27 particles with the Coulomb repulsion 1/r in a periodic 2D cell

27 identical classical particles lie in a periodic cell of area 27, which is a square. They and their images interact by v(r) = 1/r, in a uniform neutralizing background. Enclose e₀, the least value of the energy per particle e.

Bounds, including those on the frustration, are rounded outwards (lower ones down, upper ones up) after allowing for numerical error, which can move even a round value. Gaps come from the printed bounds.

The edges are 5.196, 5.196, and the wave exp(2πik·x) with indices (n₁ n₂) has k² = q/27, where q = n₁² + n₂². Take Ewald's split v = s + w with s = erfc(√π r)/r, and let a hat denote the Fourier transform. Then e = b + ½ Σ s(r) + ½ Σ m ŵ(k). The first sum is over a particle's partners and images, averaged over particles, and the second over k ≠ 0, with m = |Σ exp(2πik·x)|²/729. The constant is b = [−ŝ(0) − w(0)]/2 = −2. Both sums are nonnegative, so e₀ ≥ −2.0001.

A Bravais lattice fits if its reciprocal basis has integer indices with determinant ±27. The best found are:
basis | q | first three r (partners) | ½ Σ s | ½ Σ m ŵ | e, at most
(4 −3) (5 3) | 25, 34 | 0.962 (2), 1.122 (2), 1.171 (2) | 0.02373 | 0.02373 | −1.9525
(1 5) (5 −2) | 26, 29 | 0.981 (2), 1.036 (2), 1.291 (2) | 0.02422 | 0.02422 | −1.9515
(3 3) (3 −6) | 18, 45 | 0.816 (2), 1.291 (4), 1.633 (2) | 0.0518 | 0.0518 | −1.8964
(3 −3) (4 5) | 18, 41 | 0.816 (2), 1.232 (2), 1.401 (2) | 0.0519 | 0.0519 | −1.8962
The best of 304 numerical descents is lower by 0.0013. A particle's nearest partners average 1.63 at 0.97–1.01, 1.93 at 1.02–1.08, 0.59 at 1.11–1.12, 0.15 at 1.13, 0.67 at 1.15–1.16 and 0.3 at 1.20, and its verified energy gives e₀ ≤ −1.9538.

Following Delsarte and Yudin, move a function g(x) = Σ g_k cos(2πk·x)/27 from the first sum to the second. Both stay nonnegative if g lies below s summed over images and g_k ≥ −ŵ(k), and the bound rises by [g₀ − g(0)]/2. Linear programs find g, and Taylor bounds on boxes prove the inequality. Gaps are relative to the 0.0462 between b and the upper bound. Unused waves have g_k = 0, so their ½ Σ m ŵ is dropped, which is listed for the best trial on the same scale. The relaxed (dual) optimum can give an unused wave an impossible m ≤ −0.002, and the first with k² < 5.5 is named.
q up to | waves | lower bound | gap | dropped | violated | seconds
9 | 28 | −1.9961 | 92% | 50% | m(3 1) = −0.37 | 0.1
18 | 60 | −1.9834 | 64% | 48% | m(4 2) = −0.25 | 0.2
29 | 96 | −1.9745 | 45% | 12% | m(6 2) = −0.27 | 0.2
58 | 184 | −1.9599 | 13% | under 0.1% | m(6 5) = −0.069 | 0.3
90 | 292 | −1.9591 | 11% | under 0.1% | m(9 4) = −0.011 | 0.5
136 | 428 | −1.9591 | 11% | under 0.1% | m(12 0) = −0.087 | 0.3
So −1.9591 ≤ e₀ ≤ −1.9538.

Some waves of the best certificate, with m averaged over those related by symmetry (uncertified; 0 means zero within the solvers' tolerance):
indices | number | q | k | ŵ | ŵ + g_k | m, relaxed | m, trial
(1 0) | 4 | 1 | 0.192 | 3.27 | 3.29 | 0 | 2×10⁻⁵
(1 1) | 4 | 2 | 0.272 | 1.82 | 1.83 | 0 | 7×10⁻⁶
(2 0) | 4 | 4 | 0.385 | 0.869 | 0.868 | 0 | 2×10⁻⁵
(3 1) | 8 | 10 | 0.609 | 0.209 | 0.184 | 0 | 0.00040
(3 2) | 8 | 13 | 0.694 | 0.118 | 0.0907 | 0 | 8×10⁻⁵
(4 0) | 4 | 16 | 0.770 | 0.0697 | 0.0434 | 0 | 5×10⁻⁵
(4 1) | 8 | 17 | 0.793 | 0.0589 | 0.0339 | 0 | 0.00037
(3 3) | 4 | 18 | 0.816 | 0.0498 | 0.0246 | 0 | 0.0002
(4 2) | 8 | 20 | 0.861 | 0.0360 | 0.0133 | 0 | 0.0042
(4 3) | 8 | 25 | 0.962 | 0.0165 | 0.00092 | 0 | 0.044
(5 0) | 4 | 25 | 0.962 | 0.0165 | 0 | 0.0050 | 0.057
(5 1) | 8 | 26 | 0.981 | 0.0142 | 0 | 0.052 | 0.042
(5 2) | 8 | 29 | 1.036 | 0.00905 | 0 | 0.27 | 0.26
(4 4) | 4 | 32 | 1.089 | 0.00584 | 0 | 0.34 | 0.25
(5 3) | 8 | 34 | 1.122 | 0.00438 | 0 | 0.082 | 0.031
(6 0) | 4 | 36 | 1.155 | 0.00329 | 0 | 0.12 | 0.0014
(6 1) | 8 | 37 | 1.171 | 0.00286 | 0 | 0.13 | 0.13
(6 2) | 8 | 40 | 1.217 | 0.00187 | 0.0013 | 0 | 0.033
(5 4) | 8 | 41 | 1.232 | 0.00163 | 0.00082 | 0 | 0.0003
(6 3) | 8 | 45 | 1.291 | 0.000939 | 0.0022 | 0 | 0.043
Over all waves, and from unrounded values, the trial's ½ Σ (ŵ + g_k) m is 48% of the gap, with 7% from (6 3), and its pairs' s − g is the rest.

The infinite triangular crystal has e = −1.96052. This cell provably frustrates it, by between 0.0014 and 0.0068 per particle.